The order of the low levels of two electrons on four charges 2/3 (line with spacings R, 2R/3 and R, R = 2.5 bohr)

Two electrons move in the continuum around fixed point charges: X(1), X(2), X(3) and X(4) lie on a line in that order, with spacings R, 2R/3 and R, where R = 2.5. In atomic units Ĥ = h₁ + h₂ + 1/r₁₂, with h = −∇²/2 − (2/3)/r_X(1) − (2/3)/r_X(2) − (2/3)/r_X(3) − (2/3)/r_X(4). Energies omit the Coulomb energy among the centres, (4/9)/1.667 + 2·(4/9)/2.5 + 2·(4/9)/4.167 + (4/9)/6.667 ≈ 0.902. The point group is D∞h, of whose rotations about the z axis only multiples of 45° are used to sort the states. Levels are numbered 1¹Σg⁺, 2¹Σg⁺, … in each sector. How much of their order can be proved?

Bounds are rounded outwards (lower ones down, upper ones up). Gaps come from the printed numbers.

The states of h below −0.161 are counted by the eigenvalues above 1 of its Birman–Schwinger kernel. Expanding that in 1540 Sturmians, with a bound on the rest, shows that eigenvalue number 32 is at most 0.974, so there are only 31: 6×σg + 5×σu + 4×πu + 2×πg + 2×δg + δu + φu. Gaussian orbitals |i⟩ approximate those, and 2×πu + 2×σg + πg + 2×σu + δg more allow for correlation. Bounds on their residuals prove h ≥ Σ eᵢ|i⟩⟨i| − 0.161(1 − P), where P projects on all 43. These are the main ones used below, with their radius about the centre of charge, their mean inverse distance from each kind of centre (which shows where they sit) and their e:

orbital | √⟨r²⟩ | ⟨1/r_X(1)⟩ | ⟨1/r_X(2)⟩ | e
1σg | 1.89 | 0.33 | 0.76 | −1.0408
1σu | 3.13 | 0.45 | 0.44 | −0.7733
2σg | 3.82 | 0.47 | 0.37 | −0.6084
1πu | 3.44 | 0.25 | 0.36 | −0.5250
3σg | 4.7 | 0.23 | 0.27 | −0.4051
2σu | 5.0 | 0.30 | 0.37 | −0.3869

Without repulsion a configuration has its bare energy, the sum of its e. A state with an electron outside P is only known to lie above −1.0408 − 0.161 = −1.2018, a ceiling on every bound from these orbitals. Bazley's projection restores part of the repulsion: by Cauchy–Schwarz, 1/r₁₂ is at least the operator that is (Q r₁₂ Q)⁻¹ on a set Q of configurations and 0 elsewhere, so that replacement lowers every level. Here Q holds all 1849 products, and the true Ĥ in the same space gives upper bounds (28 s). Each gap is relative to the level's distance below the one-electron ion at −1.041.

level | leading configuration (uncertified) | its bare energy | lower | upper | gap
1¹Σg⁺ | (1σg)² 81% | −1.0408 − 1.0408 = −2.0816 | −1.643 | −1.632 | 1.9%
1³Σu⁺ | 1σg 1σu 94% | −1.0408 − 0.7733 = −1.8141 | −1.541 | −1.538 | 0.60%
1¹Σu⁺ | 1σg 1σu 83% | −1.0408 − 0.7733 = −1.8141 | −1.446 | −1.438 | 2.0%
1³Σg⁺ | 1σg 2σg 95% | −1.0408 − 0.6084 = −1.6492 | −1.389 | −1.385 | 1.2%
2¹Σg⁺ | 1σg 2σg 53% | −1.0408 − 0.6084 = −1.6492 | −1.344 | −1.331 | 4.5%
1³Πu | 1σg 1πu 88% | −1.0408 − 0.5250 = −1.5658 | −1.297 | −1.294 | 1.2%
1¹Πu | 1σg 1πu 74% | −1.0408 − 0.5250 = −1.5658 | −1.270 | −1.266 | 1.8%
3¹Σg⁺ | 1σg 3σg 42% | −1.0408 − 0.4051 = −1.4459 | −1.245 | −1.240 | 2.5%
2³Σg⁺ | 1σg 3σg 82% | −1.0408 − 0.4051 = −1.4459 | −1.236 | −1.233 | 1.6%
2³Σu⁺ | 1σg 2σu 63% | −1.0408 − 0.3869 = −1.4277 | −1.219 | −1.216 | 1.7%

The same calculation puts every other level at −1.210 or above, so exactly 4·1 + 1·2 + 4·3 + 1·6 = 24 states lie lower, counting each level's spin and spatial degeneracy. The proved order is 1¹Σg⁺ < 1³Σu⁺ < 1¹Σu⁺ < 1³Σg⁺ < 2¹Σg⁺ < 1³Πu < 1¹Πu < 3¹Σg⁺ < 2³Σg⁺ < 2³Σu⁺.

Separate Temple–Lehmann bounds with correlated Gaussians narrow 1¹Σg⁺ to [−1.63384410, −1.63384122], 1³Σu⁺ to [−1.53915936, −1.53915701], 1¹Σu⁺ to [−1.44048926, −1.44048299] and 2¹Σg⁺ to [−1.334276, −1.334195].

Where one configuration makes up at least half of both a triplet and a singlet of the same symmetry, the best of these enclosures test Hund's rule. The means are those of the pure configuration in each spin:

configuration | levels | ⟨r₁₂⟩ | ⟨1/r₁₂⟩ | singlet − triplet | lower level
1σg 1σu | 1³Σu⁺, 1¹Σu⁺ | 3.87, 2.84 | 0.300, 0.466 | [0.09866775, 0.09867637] | triplet
1σg 2σg | 1³Σg⁺, 2¹Σg⁺ | 4.03, 3.82 | 0.283, 0.382 | [0.050724, 0.054805] | triplet
1σg 1πu | 1³Πu, 1¹Πu | 3.85, 3.40 | 0.304, 0.381 | [0.024, 0.031] | triplet